Temple and Schur bounds for Mn₃ as a triangle

Sites 1, 3 are Mn³⁺ (s = 2); site 2 is Mn⁴⁺ (s = 3/2). H = Σ J Sᵢ·Sⱼ over 3 bonds (model values, cm⁻¹):
J = 35 on 2–3
J = 30 on 1–2
J = 8 on 1–3
Bound E(S), the lowest energy of total spin S, and find the ground state's spin.

Bounds are rounded outwards (lower ones down, upper ones up), and the squared elements w and the terms of Schur's sum are rounded up. Errors and differences come from the printed numbers.

With S(…) summing spins, H is H₀ = 8 S₁·S₃ + 30 S(1,3)·S₂ plus V = 5 S₂·S₃. If S(1,3) has spin a, H₀ has Kambe's levels ε = −11 a(a+1) + 15 S(S+1) − 104.25. Also 5 S₂·S₃ ≥ −5×(3/2)×(2 + 1) = −22.5.

By Weyl, a sector's nth level is at least its nth ε − 22.5; ρ is this bound for n = 2. Its first Kambe state has ⟨H⟩ = η ≥ E, where each bond of V adds J × projection factors × the dot product of the groups it joins. V's squared elements w to other states follow from 6j symbols, and only nonzero ones are listed. Temple gives E ≥ η − Σw/(ρ − η) if η < ρ. The Schur complement gives E ≥ L if L < ρ and Σ w/(ε − 22.5 − L) ≤ η − L.

S = 5/2, 4 multiplets: a = 4 at ε = −193, 3 at −105, 2 at −39, 1 at 5.
  η = −193 + 5×(1/2)×(−15/2) = −211.75, and ρ = −127.5.
  To a = 3 at −105: w = 5²×135/112 < 30.14
  Temple: E ≥ −211.75 − 30.14/84.25 ≥ −212.108.
  Schur: L = −212.107 works, as 30.14/84.607 ≤ 0.3563 ≤ 0.357.

S = 3/2, 4 multiplets: a = 3 at ε = −180, 2 at −114, 1 at −70, 0 at −48.
  η = −180 + 5×(1/2)×(−6) = −195, and ρ = −136.5.
  To a = 2 at −114: w = 5²×9/5 = 45
  Temple: E ≥ −195 − 45/58.5 ≥ −195.770.
  Schur: L = −195.76 works, as 45/59.26 ≤ 0.7594 ≤ 0.76.

Diagonalization certifies −212.05820 ≤ E(5/2) ≤ −212.05819. Errors from that upper end, relative to η − E ≈ −211.75 + 212.05819 = 0.30819, with Schur and Ritz keeping the lowest Kambe states exactly:
  Weyl: ≥ −215.5 (1117%)
  Temple: ≥ −212.108 (16%)
  1 state: ≥ −212.107 (16%), ≤ −211.75 (100%)
  2 states: ≥ −212.05843 (0.078%), ≤ −212.0565 (0.55%)
  3 states: ≥ −212.05821 (<0.01%), ≤ −212.05819 (<0.01%)
Second-order perturbation theory, −211.75 − 30.14/88 ≈ −212.093, is too low by 11% of η − E.

For other spins Weyl gives E(1/2) ≥ −181.5 from a = 2, E(7/2) ≥ −110.5 from a = 4, E(9/2) ≥ 24.5 from a = 4, and no less for the rest. So S = 5/2 is lowest, by between −195.76 + 212.05819 = 16.29819 and −195 + 212.0582 = 17.0582 cm⁻¹.